Ground-state bootstrap of a Kerr oscillator with one- and two-photon driving

A bosonic mode a has, with no cut-off on the number of quanta,
  H = 0.25a†³a³ − 0.5a†²a² − a†a + (a† + a) − 0.25(a†² + a²).
Bound its lowest eigenvalue E₀ on both sides.

Bounds, including derived ones, are rounded outwards (lower ones down, upper ones up). Widths and growth factors come from the printed numbers.

Means are taken in a ground state, averaged over complex conjugation, so they are real. The equation of motion is
  [a, H] = 0.75a†²a³ − a†a² − 0.5a† − a + 1
For y(m, n) = ⟨a†ᵐaⁿ⟩, stationarity is the recursion
  0.75(m − n) y(m + 2, n + 2) + 0.25(m − n)(3m + 3n − 7) y(m + 1, n + 1) + 0.5n y(m + 1, n − 1) + 0.25(m − n)(m² + mn + n² − 5m − 5n) y(m, n) − 0.5m y(m − 1, n + 1) − n y(m, n − 1) + m y(m − 1, n) + 0.25n(n − 1) y(m, n − 2) − 0.25m(m − 1) y(m − 2, n) = 0
Some of its first cases, as ⟨[O, H]⟩ = 0, are
  O = a: 0.75⟨a†²a³⟩ − ⟨a†a²⟩ − 1.5⟨a⟩ + 1 = 0
  O = a²: 1.5⟨a†²a⁴⟩ − 0.5⟨a†a³⟩ − 3⟨a²⟩ − ⟨a†a⟩ + 2⟨a⟩ − 0.5 = 0
  O = a†a²: 0.75⟨a†³a⁴⟩ + 0.5⟨a†²a³⟩ + 0.5⟨a³⟩ − 3⟨a†a²⟩ − ⟨a²⟩ + 2⟨a†a⟩ − 0.5⟨a⟩ = 0
  O = a³: 2.25⟨a†²a⁵⟩ + 1.5⟨a†a⁴⟩ − 4.5⟨a³⟩ − 1.5⟨a†a²⟩ + 3⟨a²⟩ − 1.5⟨a⟩ = 0
No operator lowers the ground energy, so ⟨O†[H, O]⟩ ≥ 0:
  O = a: −0.75⟨a†³a³⟩ + ⟨a†²a²⟩ + 0.5⟨a²⟩ + ⟨a†a⟩ − ⟨a⟩ ≥ 0
  O = a†: 0.75⟨a†³a³⟩ + 1.25⟨a†²a²⟩ − 0.5⟨a²⟩ − 3⟨a†a⟩ + ⟨a⟩ − 1 ≥ 0
  O = a†a: ⟨a²⟩ − ⟨a⟩ ≥ 0
  O = a²: −1.5⟨a†⁴a⁴⟩ + 0.5⟨a†³a³⟩ + ⟨a†a³⟩ + 3⟨a†²a²⟩ − 2⟨a†a²⟩ + 0.5⟨a²⟩ ≥ 0
  O = a†²: 1.5⟨a†⁴a⁴⟩ + 11.5⟨a†³a³⟩ − ⟨a†a³⟩ + 12⟨a†²a²⟩ + 2⟨a†a²⟩ − 2.5⟨a²⟩ − 15⟨a†a⟩ + 4⟨a⟩ − 6 ≥ 0

For a short certificate, H equals −8.6 + v†Gv, where the positive pivots of G's Gaussian elimination show that it is a sum of squares:
  v = (a†a², a†a, a, a†, 1), G = [0.25, 0, −0.553, 0, 0.292; 0, 0.356, −0.479, 0.187, −1.68; −0.553, −0.479, 1.895, −0.25, 1.68; 0, 0.187, −0.25, 0.109, −0.867; 0.292, −1.68, 1.68, −0.867, 8.491], pivots ≈ 0.25, 0.36, 0.027, 0.011, 0.052
So E₀ ≥ −8.6.

By themselves, squares O†O with O above degree 3 add nothing, since their leading terms can't cancel. They count in the rows that impose both ⟨O†O⟩ ≥ 0 and ⟨O†[H, O]⟩ ≥ 0. The table has the least and greatest ⟨H⟩ that the constraints allow, for all O up to a degree, from exactly checked semidefinite duals. The width between them is relative to 1.85, the best upper bound's gain over the best coherent state, whose energy is about −6.132.

constraints | free moments | lower | upper | width | seconds
squares only | 15 | −7.98739 | none | — | 0.01
both, degree 3 | 17 | −7.98735 | −6.36 | 0.88 | 0.04
both, degree 4 | 22 | −7.98708 | −7.78 | 0.11 | 0.07
both, degree 5 | 27 | −7.98655144 | −7.98655143 | 5.4×10⁻⁹ | 0.1

A trial state with 70 oscillator states gives E₀ ≤ −7.98655143. With constraints left out at degree 4, each bound's distance from the opposite end of the best interval, [−7.98655144, −7.98655143], grows by the factor in brackets:

restriction | lower | upper
O above degree 3 only annihilates | −7.98726 (×1.3) | −6.60 (×6.7)
O above degree 3 has at most one creation operator | −7.98724 (×1.3) | −6.94 (×5.1)
⟨O†[H, O]⟩ ≥ 0 only to degree 3, stationarity kept | −7.98718 (×1.2) | −7.29 (×3.4)
⟨O†O⟩ only to degree 3 | −7.98725 (×1.3) | −7.39 (×2.9)

With ⟨H⟩ at most the trial state's energy, the constraints bound other means, beside uncertified values.

mean of | certified at degree 4 | an optimum with squares only
a†a | [3.3719, 3.3736] | 3.37
a†²a² | [8.8408, 8.8506] | 8.85
a† + a | [−3.3647, −3.3608] | −3.36
a†² + a² | [4.2783, 4.2823] | 4.28

The best coherent state, rounded to a = −1.6, gives E₀ ≤ −6.122. On the Fock states |1⟩, |2⟩, |3⟩, |4⟩, |5⟩,
  H = [−1, √2, −0.25√6, 0, 0; √2, −3, √3, −0.5√3, 0; −0.25√6, √3, −4.5, 2, −0.5√5; 0, −0.5√3, 2, −4, √5; 0, 0, −0.5√5, √5, 0],
and the vector (0.21, −0.58, 1, −0.88, 0.39) gives E₀ ≤ −7.83. The ratio ⟨a†²a²⟩/⟨a†a⟩² is in [0.7767, 0.7785], so the number distribution is narrower than Poisson's. The variance of a + a† is in [0.700, 0.735], below the vacuum's 1.